Torsional levels of 2-acetylpyrrole

Let φ be the O–C–C–N dihedral angle of 2-acetylpyrrole (SMILES CC(=O)c1ccc[nH]1). In cm⁻¹, on 2π-periodic functions,

H = −F d²/dφ² + V, F = 0.639, V = 2755 − 756 cos φ − 2011 cos 2φ − 62 cos 3φ + 74 cos 4φ.

V was fitted to MP2/def2-TZVP energies along a relaxed scan (rms error 10 cm⁻¹), and F to the inverse reduced moment of inertia; the rounded numbers define H. Let E₀ < E₁ < … be the levels whose states are even in φ. Bound the ground level E₀ and the spacings above it, and find what they prove about the shape of 2-acetylpyrrole. All claims are about this model, not about experiment.

Bounds, including derived ones, the tabulated min U and any figure marked "at least" or "at most", are rounded outwards (lower ones down, upper ones up). Percentages come from the printed numbers.

Between 0° and 180°, V peaks at 94° (4857.7). The well at 0° has V = 0.0000 and V″ = 8174.000, so its harmonic quantum is √(2·0.639·8174.000) = 102.2075 and its harmonic ground level 51.1038. The well at 180° has V = 1636.0000 and V″ = 5546.000, so its harmonic quantum is √(2·0.639·5546.000) = 84.1890 and its harmonic ground level 1678.0945.

For any S(φ), Barta's inequality with exp S gives E₀ ≥ min U, where U = V − 0.639(S″ + S′²). A cosine series S makes U a polynomial in cos φ, whose minimum is checked by Sturm's theorem.

S = 79.8 cos φ gives U ≈ 720.4112 − 705.0078 cos φ + 23.5888 cos 2φ − 62.0000 cos 3φ + 74.0000 cos 4φ, with the minimum 50.9661 at 5°.

S = 86.35 cos φ − 1.634 cos 2φ gives a U with the minima 50.9924 at 5° and 51.4659 at 102°.

S = 83.1471195 cos φ + 0.3148123 cos 2φ − 0.5087584 cos 3φ gives a U with the minima 51.009800 at 0° and 51.009801 at 8°.

cosines in S | best min U found | distance to the upper bound 51.009821, relative to the zero-point energy 51.0 | time
1 | 50.966 | 0.086% | 70 ms
2 | 50.992 | 0.035% | 100 ms
3 | 51.009800 | 4.1×10⁻⁵% | 200 ms

Excited levels need another argument. Keep cos mφ for m ≤ M. Within the omitted waves H ≥ 0.639m², and only the first 4 of them couple back, so a finite matrix bounds every level from below. That floor passes E₉ only from m ≈ √(1678/0.639) = 51.2. The upper ends are Ritz values, and the results after this table use M = 84. Rows that would repeat the one above are left out.

M | E₀ | E₉ | time
12 | [−515, 72] | [207, 4051] | 10 ms
24 | [−228, 52] | [575, 2279] | 20 ms
36 | [51.00970, 51.00984] | [1074, 1846] | 30 ms
48 | [51.009820, 51.009821] | [1478, 1684] | 50 ms
60 | [51.009820, 51.009821] | [1678.038675, 1678.038676] | 70 ms

In this table Barta's bound with 3 cosines is passed at M = 48. The lowest harmonic level, 51.1038, is too high by at least 0.093.

With E₁ in [254.2833, 254.2834], the spacing E₁ − E₀ is 203.27 to 203.28. The same truncation works in the other sector, where the bounds are subtracted before rounding. Among sin mφ, the lowest level is 101.82 to 101.83 above E₀. E₀ is about 4806.7 below the lowest peak, at 94°.

Which levels belong to the well at 180°? A Ritz vector's residual, over the certified distance to the neighbouring levels, bounds the error in any probability (Davis–Kahan), here by 1×10⁻⁷. The weights from 94° to 180°, with its symmetric images, are:

level | energy | weight
E₀ | [51.009820, 51.009821] | ≤ 0.001
E₁ | [254.2833, 254.2834] | ≤ 0.001
E₂ | [455.9791, 455.9792] | ≤ 0.001
E₆ | [1245.4638, 1245.4639] | ≤ 0.001
E₇ | [1438.1108, 1438.1109] | ≤ 0.001
E₈ | [1628.6984, 1628.6985] | ≤ 0.001
E₉ | [1678.038675, 1678.038676] | ≥ 0.999

The omitted levels, E₃ to E₅, have weights of at most 0.001. So E₉ is the first of these levels to lie mostly in that range, and it is below the well's rim, 4857.7. That conformer of 2-acetylpyrrole is 1627.0 to 1627.1 cm⁻¹ above the ground level. Against the well at 0°, the minima alone would say 1636.00, and the harmonic levels 1626.99.

Gaps and ratios use the printed bounds unless stated. Intermediate decimals and uncertified values are each rounded from full precision, but the harmonic levels and the differences between wells use the printed ones.